Is Seidl's plan optimal for three electrons with a softened Coulomb repulsion?

On a continuous line, the unit cells from x = 0 to 11 have constant densities ρ = A 0.15, B 0.2, C 0.2, D 0.3, E 0.4, F 0.5, G 0.4, H 0.3, J 0.2, K 0.2, L 0.15. Pairs at distance d repel with w = 1/√(d² + 42.25). V is the least mean repulsion of any plan, a joint distribution of the 3 positions with density ρ.

Bounds on V are rounded outwards (lower ones down, upper ones up), and percentages come from the printed numbers. Numbers after “at least” are rounded down, and those after “within” up, as is the constant κ.

With ∫xρ = 16.5 and ∫x²ρ = 111.70, the mean d² of a pair is at most (111.70 − 272.25/3) ≈ 21.0, which would need a fixed centre of mass. As w is falling and convex in d², V ≥ 0.377.

The running totals of ρ are 0.15, 0.35, 0.55, 0.85, 1.25, 1.75, 2.15, 2.45, 2.65, 2.85, 3. Seidl's plan puts particles where they reach t, t + 1 and t + 2, for t uniform in (0, 1), moving linearly through
t | positions | repulsion, at the unrounded positions
0 | 0, 4.38, 6.63 | 0.381
0.15 | 1, 4.75, 7 | 0.392
0.25 | 1.5, 5, 7.33 | 0.395
0.35 | 2, 5.2, 7.67 | 0.398
0.45 | 2.5, 5.4, 8 | 0.401
0.55 | 3, 5.6, 8.5 | 0.401
0.65 | 3.33, 5.8, 9 | 0.398
0.75 | 3.67, 6, 9.5 | 0.395
0.85 | 4, 6.25, 10 | 0.392
1 | 4.38, 6.63, 11 | 0.381
Integrating over t gives V ≤ 0.39371349. The plan would be optimal if w were convex in d, but w is concave below d ≈ 4.60. The tangent at d = 8.27 stays under w down to 0, and using it on that stretch makes w convex and gives V ≥ 0.37774335. The two differ because neighbours come within 2.25.

A plan on cell centres becomes a continuous one, with the same distances, when all particles slide together across their cells. This one gives V ≤ 0.39059:
probability | cells | d | repulsion, rounded
0.15 | AGG | 6, 6, 0 | 0.11304668 + 0.11304668 + 0.15384615 = 0.37993951
0.1 | BFH | 4, 6, 2 | 0.13102436 + 0.11304668 + 0.14704292 = 0.39111396
0.1 | BGH | 5, 6, 1 | 0.12194215 + 0.11304668 + 0.15205718 = 0.38704601
0.1 | CFH | 3, 5, 2 | 0.13968606 + 0.12194215 + 0.14704292 = 0.40867113
0.1 | CFJ | 3, 6, 3 | 0.13968606 + 0.11304668 + 0.13968606 = 0.39241880
0.1 | DEK | 1, 6, 5 | 0.15205718 + 0.11304668 + 0.12194215 = 0.38704601
0.1 | DFJ | 2, 5, 3 | 0.14704292 + 0.12194215 + 0.13968606 = 0.40867113
0.1 | DFK | 2, 6, 4 | 0.14704292 + 0.11304668 + 0.13102436 = 0.39111396
0.15 | EEL | 0, 6, 6 | 0.15384615 + 0.11304668 + 0.11304668 = 0.37993951

For a lower bound, take any plan and round each coordinate up or down at random, independently and without bias, to a mesh of spacing h. That adds a variance of h²/6 on average, so if w″ ≤ κ the repulsion rises by at most κh²/6 for each pair, or κh²/2 in all. Here w″ peaks at d² = 63.375, and κ = 0.000737 suffices. Whatever the plan, each cell's weight goes equally to its ends, giving node occupations m. So for any potential u on the nodes, the rounded plan costs at least the mesh bound, Σmu + min(repulsion − Σu), minimized over all their configurations. For h = 1, with an optimal u rounded:
x = 0, 1, 2, 3, 4, 5, 6, 7, 8, 9, 10, 11: m = 0.075, 0.175, 0.2, 0.25, 0.35, 0.45, 0.45, 0.35, 0.25, 0.2, 0.175, 0.075; u = 0, 0.01726, 0.03505, 0.05261, 0.06652, 0.07381, 0.07381, 0.0667, 0.05298, 0.03542, 0.01744, 0.00019
Rounded down, Σmu is 0.159634 and the minimum is 0.229268, with particles at 4, 5 and 11.

Finer meshes, with upper bounds from sliding plans across cells of side h (the best of which stands for V in gap/V), give
h | nodes | mesh bound | κh²/2, rounded up | V ≥ | V ≤ | gap/V | time
1 | 12 | 0.38890 | 0.00037 | 0.38853 | 0.39059 | 0.53% | 0.01 s
1/2 | 23 | 0.38945 | 0.00010 | 0.38935 | 0.38990 | 0.14% | 0.01 s
1/4 | 45 | 0.389615 | 0.000024 | 0.389591 | 0.389714 | 0.032% | 0.03 s
1/8 | 89 | 0.389653 | 0.000006 | 0.389647 | 0.389680 | 0.0085% | 0.08 s
1/16 | 177 | 0.3896636 | 0.0000015 | 0.3896621 | 0.3896700 | 0.0020% | 0.4 s
1/32 | 353 | 0.38966602 | 0.00000036 | 0.38966566 | 0.38966763 | 0.00051% | 3 s

In the finest mesh plan, particles can coincide, and the centre of mass has variance 0.40, against 1.1 in Seidl's. A particle's mean distance to its nearest neighbour, by its cell, is (uncertified)
cell | A | B | C | D | E | F | G | H | J | K | L
Seidl's plan | 4.06 | 3.49 | 2.90 | 2.41 | 2.26 | 2.51 | 2.26 | 2.41 | 2.90 | 3.49 | 4.06
mesh plan | 5.93 | 4.52 | 3.10 | 1.59 | 0.54 | 2.01 | 0.54 | 1.59 | 3.10 | 4.52 | 5.93

The best of these bounds are 0.38966566 ≤ V ≤ 0.38966763, so Seidl's plan is too high by at least 1.0%. Changing the range in w = 1/√(d² + s), and taking the better of the mesh h = 1/16 and the bounds from Seidl's plan:
s | V ≥ | V ≤ | Seidl's plan | which is
4 | 0.731993 | 0.732033 | 0.732033 | within 0.0055%, but not proved optimal
16 | 0.54075 | 0.54078 | 0.54339 | too high by at least 0.48%
110.25 | 0.264299 | 0.264303 | 0.266185 | too high by at least 0.71%
380.25 | 0.14995 | 0.14996 | 0.15045 | too high by at least 0.32%